Landau levels with both Rashba and Dresselhaus coupling

An electron in the continuum plane has H = ½π² + 0.4(σ_xπ_y − σ_yπ_x) + 0.1(σ_xπ_x − σ_yπ_y) − 0.2σ_z, with π = p + (−y, x) for a field B = 2, Pauli matrices σ and ħ = m = e = 1. With n the Landau index, the parity (−1)ⁿσ_z is conserved. Enclose E, the third Landau level of parity −1.

Bounds, including intermediate ones, are rounded outwards (lower ones down, upper ones up). Relative gaps and percentages come from the printed numbers.

The state (n, σ_z) has energy 2(n + ½) − 0.2σ_z. The Rashba term joins (n, ↑) to (n + 1, ↓), with the squared element 2·2·0.4²(n + 1) = 0.64(n + 1). The Dresselhaus term joins (n, ↓) to (n + 1, ↑), with 0.04(n + 1). The sector is a chain with energies aᵢ and bonds bᵢ from i to i + 1:
i | n, spin | aᵢ | bᵢ²
0 | 0, ↓ | 1.2 | 0.04
1 | 1, ↑ | 2.8 | 1.28
2 | 2, ↓ | 5.2 | 0.12
3 | 3, ↑ | 6.8 | 2.56
4 | 4, ↓ | 9.2 | 0.2
5 | 5, ↑ | 10.8 | 3.84
6 | 6, ↓ | 13.2 | 0.28
7 | 7, ↑ | 14.8 | 5.12
8 | 8, ↓ | 17.2 | 0.36
9 | 9, ↑ | 18.8 | 6.4

Cutting the chain gives upper bounds. For lower bounds, Cauchy–Schwarz trades each bond b of the tail for shifts −w and −b²/w of its two sites. If the tail then stays above ε, there are at most as many levels below ε as negative pivots dᵢ = aᵢ − ε − bᵢ²/dᵢ₊₁.

Keep 4 sites, with w alternating between 0.7 and 0.044 from b₃ on. Site 4 becomes 9.2 − 0.044 − 2.56/0.7 ≥ 5.498, and site 5 becomes 10.8 − 0.7 − 0.2/0.044 ≥ 5.554. Every two sites these rise by 2.2 and 2.2. At ε = 5.483:
  d₃ = 1.317 − 0.7 ≈ 0.617
  d₂ = −0.283 − 0.12/0.617 ≈ −0.477489
  d₁ = −2.683 + 1.28/0.477489 ≈ −0.00231
  d₀ = −4.283 + 0.04/0.00231 ≈ 13
With two negative pivots, E ≥ 5.483. The plain cut at ε = 5.567 has
  d₃ = 1.233
  d₂ = −0.367 − 0.12/1.233 ≈ −0.46432
  d₁ = −2.767 + 1.28/0.46432 ≈ −0.0103
  d₀ = −4.367 + 0.04/0.0103 ≈ −0.48
With three negative pivots, E ≤ 5.567.

Keep 8 sites, with w alternating between 0.44 and 0.028 from b₇ on. Site 8 becomes 17.2 − 0.028 − 5.12/0.44 ≥ 5.535636363, and site 9 becomes 18.8 − 0.44 − 0.36/0.028 ≥ 5.502857142. Every two sites these rise by 1.1 and 1.1. At ε = 5.484514265:
  d₇ = 9.315485735 − 0.44 ≈ 8.8754857
  d₆ = 7.715485735 − 0.28/8.8754857 ≈ 7.683938166
  d₅ = 5.315485735 − 3.84/7.683938166 ≈ 4.8157419946
  d₄ = 3.715485735 − 0.2/4.8157419946 ≈ 3.673955270904
  d₃ = 1.315485735 − 2.56/3.673955270904 ≈ 0.618689010153
  d₂ = −0.284514265 − 0.12/0.618689010153 ≈ −0.478472777323
  d₁ = −2.684514265 + 1.28/0.478472777323 ≈ −0.00933594626
  d₀ = −4.284514265 + 0.04/0.00933594626 ≈ 0.00000054
With two negative pivots, E ≥ 5.484514265. The plain cut at ε = 5.484514298 has
  d₇ = 9.315485702
  d₆ = 7.715485702 − 0.28/9.3154857 ≈ 7.6854282247
  d₅ = 5.315485702 − 3.84/7.6854282247 ≈ 4.8158388524
  d₄ = 3.715485702 − 0.2/4.8158388524 ≈ 3.67395607318
  d₃ = 1.315485702 − 2.56/3.67395607318 ≈ 0.61868912931
  d₂ = −0.284514298 − 0.12/0.61868912931 ≈ −0.47847277297
  d₁ = −2.684514298 + 1.28/0.47847277297 ≈ −0.0093359549
  d₀ = −4.284514298 + 0.04/0.0093359549 ≈ −0.0000035
With three negative pivots, E ≤ 5.484514298.

In exact arithmetic, with gaps relative to the cyclotron energy 2:
sites | first w | lower | upper | relative gap | seconds
3 | 0.21 | 5.47 | 5.66 | 0.095 | 0.03
4 | 0.7 | 5.483 | 5.567 | 0.042 | 0.04
5 | 0.042 | 5.4844 | 5.4861 | 8.5e-4 | 0.04
6 | 0.5 | 5.48451 | 5.48467 | 8.0e-5 | 0.03
8 | 0.44 | 5.484514265 | 5.484514298 | 1.7e-8 | 0.03

The eigenstate's weights on sites 0 to 7 are about 2.5e-4, 0.1151, 0.6440, 0.2019, 0.0383, 3.3e-4, 2.1e-5 and 7.6e-8 (uncertified). They give ⟨σ_z⟩ ≈ −0.365. Second-order perturbation theory from site 2 gives 5.2 + 1.28/2.4 − 0.12/1.6 ≈ 5.658, which is above the best upper bound by 8.7% of 2.

The first three levels of each parity:
parity | level | lower | upper
+1 | 1 | 0.55606 | 0.55607
+1 | 2 | 3.36375 | 3.36376
+1 | 3 | 4.23729 | 4.23730
−1 | 1 | 1.16949 | 1.16950
−1 | 2 | 2.37595 | 2.37596
−1 | 3 | 5.48451 | 5.48452
The ground level has parity +1, and the first gap lies between 0.61342 and 0.61344, against 0.4 without spin–orbit coupling.